Is there a gap in a four-state chain with the moves 03 ↔ 11 and 23 ↔ 32?

Each site of an infinite chain has the states |0⟩, |1⟩, |2⟩, |3⟩, and H = Σhᵢ, where hᵢ acts on 2 consecutive sites as 3P₁ + P₂ + 2P₃, with orthogonal projectors on
P₁: |03⟩ − |11⟩
P₂: 3|23⟩ − 2|32⟩
P₃: the span of |22⟩, |30⟩
Bound Δ, the infimum of the positive spectrum over all finite defects and domain walls between zero-energy states.

All bounds are rounded outwards (lower ones down, upper ones up). The percentage after “at least” comes from the printed bounds, and is rounded down.

The moves conserve the counts N(2) and N(1) + 2N(3). Up to period 3, the repeating patterns on which no term acts are 0, 3, 01, 02, 12, 13, 001, 002, 012, 021 and 133.

Upper bounds. H maps a finite defect in such patterns only to other shapes and positions of it, and any positive level among these is at least Δ (z is the Bloch phase per step, tried at ±1). A search of hundreds of defects for low levels gave these examples:
- …333 2 333… only hops, in steps of 1. On it 13H = 13 − 6z − 6z⁻¹. At z = 1 this is 1/13.
- …000 312 000…, …000 1112 000…, …000 1032 000… and …000 1023 000… form a closed class, which stays in place. On it 26H = [[39,−39,0,0], [−39,78,−39,0], [0,−39,47,−12], [0,0,−12,70]]. Here the lowest level is at most 0.06941, a root of 52x⁴ − 468x³ + 1295x² − 1125x + 72.
- …000 31210 333… belongs to a closed class of 12 shapes, which stays in place. Here the lowest level is at most 0.03577.

On 3 sites, h₁+h₂ splits the strings on which it acts into connected classes:
003 011 (and 2 more with this spectrum): [[3,−3], [−3,3]]/2, eigenvalues 0, 3
022 (and 8 more with this spectrum): 2
023 032 112: [[18,−12,0], [−12,47,−39], [0,−39,39]]/26, characteristic polynomial x(13x² − 52x + 33), eigenvalues 0, (26 − √247)/13, (26 + √247)/13
030 110 (and 1 more with this spectrum): [[7,−3], [−3,3]]/2, characteristic polynomial x² − 5x + 3, eigenvalues (5 − √13)/2, (5 + √13)/2
031 103 111: [[3,0,−3], [0,3,−3], [−3,−3,6]]/2, eigenvalues 0, 3/2, 9/2
123 132 (and 1 more with this spectrum): [[9,−6], [−6,4]]/13, eigenvalues 0, 1
222: 4
223 232 322: [[35,−6,0], [−6,13,−6], [0,−6,30]]/13, characteristic polynomial 169x³ − 1014x² + 1823x − 870, eigenvalues 0.753, 2.41, 2.84
230 320: [[35,−6], [−6,4]]/13, characteristic polynomial 13x² − 39x + 8, eigenvalues (39 − √1105)/26, (39 + √1105)/26
233 323 332: [[9,−6,0], [−6,13,−6], [0,−6,4]]/13, eigenvalues 0, 7/13, 19/13

Lower bounds. Let εₘ be the least nonzero level of m consecutive terms with open ends. Terms more than 1 apart commute, so their products are ≥ 0, and ‖h‖ ≤ 3. Squaring the block and adding its translates, as Knabe did, then gives Δ ≥ (mεₘ − 3)/(m − 1), which no length below makes positive. A semidefinite program also looks for a γ for which H² − γH splits into positive m-term pieces and positive distant products, so Δ ≥ γ.
m | largest matrix | εₘ ≥ | in the class of | unknowns in the program | γ | seconds
2 | 3 | 0.2214 | 230 | 4 | fails (≈ −1.0) | 0.03
3 | 6 | 0.1084 | 0230 | 39 | fails (≈ −0.60) | 0.08
4 | 10 | 0.0694 | 03120 | 265 | fails (≈ −0.090) | 0.4
5 | 20 | 0.0497 | 031203 | 1545 | fails (≈ −0.041) | 3

So Δ ≤ 0.03577, and none of these lower bounds is positive. The level ε₅ exceeds Δ by at least 38%.